Weighted cluster bounds for the two-orbital Kanamori model on the chain at n = 9/5

Spin-½ electrons move on an infinite one-dimensional lattice. Each site i also has a second orbital, labelled i′. The bonds are j–(j+1). Each site has two bonds.

  H = Σ_bonds [−t T_ij − t′ T_i′j′] + Σ_sites [U d_i + U₂ d_i′ + ε′ n_i′ + U′ n_i n_i′ − J_H(2 S_i·S_i′ + (1/2) n_i n_i′ − P_ii′)],

with T_ij = Σ_σ (c†_iσ c_jσ + h.c.), n_i = n_i↑ + n_i↓, d_i = n_i↑ n_i↓, S_i the spin at i and P_ij = c†_i↑ c†_i↓ c_j↓ c_j↑ + h.c. Here t = 1, t′ = 1, U = 2, U₂ = 2, ε′ = 2, U′ = 1 and J_H = 0.5. There are n = 9/5 electrons per site, and e is the ground-state energy per site. How well do clusters of 2 to 4 sites bound e from below?

Bounds are rounded outwards (lower ones down, upper ones up), and levels are rounded down unless marked “about”. Unless stated otherwise, gaps and percentages come from the printed numbers.

Single bonds. Sharing each site's terms equally among its bonds writes H as a sum of two-site operators h.
  1 per cell: h = −(T_12 + T_1′2′) + (d_1 + d_1′ + d_2 + d_2′) + 0.375(n_1 n_1′ + n_2 n_2′) − 0.5(S_1·S_1′ + S_2·S_2′) + 0.25(P_11′ + P_22′) + (n_1′ + n_2′). With N = 0 to 8 electrons the lowest levels are 0, −1, −1.5685, −1.2081, −0.4156, 1.5419, 3.9315, 7.25 and 11.
A bond holds N = 18/5 on average, and the cheapest mixture has N = 3 and 4, with weights 2/5 and 3/5, so e ≥ 2/5 × (−1.2081) + 3/5 × (−0.4156) = −0.7326.

Upper bounds come from trial states. Uncorrelated sites, filled at random so as to minimize just the on-site terms, have energy about 1.5508. A Hartree–Fock state with no appreciable local spins and about equal densities on all sites gives e ≤ 0.3988. Matrix-product states of bond dimension 16, 40 and 100 give e ≤ 0.3933, 0.3095 and 0.2787. A gap is the distance from a lower bound to 0.2787, relative to the energy 1.5508 − 0.2787 = 1.2721 gained over the uncorrelated sites.

Anderson's clusters. Averaging a ground state over the lattice's symmetries keeps its energy and gives equivalent terms equal means. So if a cluster operator h has the same total coefficient, for each type of term, as one cell of H − μ Σ (n_i + n_i′), then e − 1.8μ = ⟨h⟩, which is at least the lowest level λ of h over all sectors of particle number and Sᶻ. Each bound has its own best μ, and a cluster's means refer to a mixture of the lowest states of h with the right density. The table gives the lower bound on e when each total is shared equally, and when the shares are optimized.
row | sites | bonds | largest sector | equal weights | optimized | gap | seconds
(a) | 0 1 2 | 2 | 400 | −0.2050 | −0.1195 | 31% | 0.5
(b) | 0 1 2 3 | 3 | 4900 | 0.0016 | 0.0844 | 15% | 9

Number the sites as listed, from 1. Row (a) has bonds 12 23. In its certificate, at μ = 1.99, h is the sum over rows of the coefficient times the average of the operators.
operators | equal share | mean at equal shares (uncertified) | optimized coefficient, rounded
d_i, total 2:
  d_1, d_3 | 2/3 | 0.29 | 0.63
  d_2 | 1/3 | 0.21 | 1.37
d_i′, total 2:
  d_1′, d_3′ | 2/3 | 0.04 | 0.73
  d_2′ | 1/3 | 0.17 | 1.27
n_i n_i′, total 0.75:
  n_1 n_1′, n_3 n_3′ | 2/3 | 0.61 | 0.29
  n_2 n_2′ | 1/3 | 0.87 | 0.46
S_i·S_i′, total −1:
  S_1·S_1′, S_3·S_3′ | 2/3 | 0.03 | −0.49
  S_2·S_2′ | 1/3 | 0.02 | −0.51
P_ii′, total 0.5:
  P_11′, P_33′ | 2/3 | −0.03 | 0.19
  P_22′ | 1/3 | −0.02 | 0.31
n_i′, total 0.01:
  n_1′, n_3′ | 2/3 | 0.55 | 0.08
  n_2′ | 1/3 | 0.91 | −0.07
n_i, total −1.99:
  n_1, n_3 | 2/3 | 1.20 | −0.65
  n_2 | 1/3 | 1.00 | −1.34
The terms that leave no choice add −(T_12 + T_23)/2 − (T_1′2′ + T_2′3′)/2.
With 0, 1, 2, … electrons the lowest levels are about 0.00, −1.70, −2.79, −3.25, −3.53, −3.700, −3.703, −3.33, −2.78, −2.05, −1.05, 0.63, 3.04. The proved minimum gives e ≥ −3.7033 + 1.99 × 1.8 = −0.1213. A separate certificate, not shown, has less rounded coefficients, and its own minimum over all particle numbers gives −0.1195. Equal weights let ⟨n_2′⟩ exceed ⟨n_1′⟩ by 0.36, and the optimum brings both to about 0.67.

Reweighting (a) gains 0.0855, or 18% of its gap at equal weights. By the unrounded bounds of separate runs, reweighting only n_i′ with n_i gives 71% of that gain, only d_i with d_i′ gives 68%, only n_i n_i′ gives 22%, only P_ii′ gives under 1% and only S_i·S_i′ gives under 1%. Reweighting all but n_i′ with n_i gives 73%, all but d_i with d_i′ gives 75%, all but n_i n_i′ gives 97%, all but P_ii′ gives 99% and all but S_i·S_i′ gives 99%.

The gap 0.3982 of (a) splits among the terms of H by the difference of their uncertified means:
term | coefficient per site | mean in the bound | in the best trial state | part of the gap
T_ij | −1 | 1.3341 | 1.1312 | 0.203
T_i′j′ | −1 | 1.2805 | 0.9701 | 0.310
d_i | 2 | 0.2608 | 0.3051 | 0.089
d_i′ | 2 | 0.0720 | 0.0531 | −0.038
n_i n_i′ | 0.75 | 0.7125 | 0.6740 | −0.029
S_i·S_i′ | −1 | 0.0281 | 0.0303 | −0.002
P_ii′ | 0.5 | −0.0240 | −0.0280 | −0.002
n_i′ | 2 | 0.6676 | 0.6011 | −0.133

Result: 0.0844 ≤ e ≤ 0.2787, a gap of 15%. The lower bound comes from row (b), by a separate certificate that is not shown. The best mean-field energy found, 0.3988, is too high by 0.1201 to 0.3144.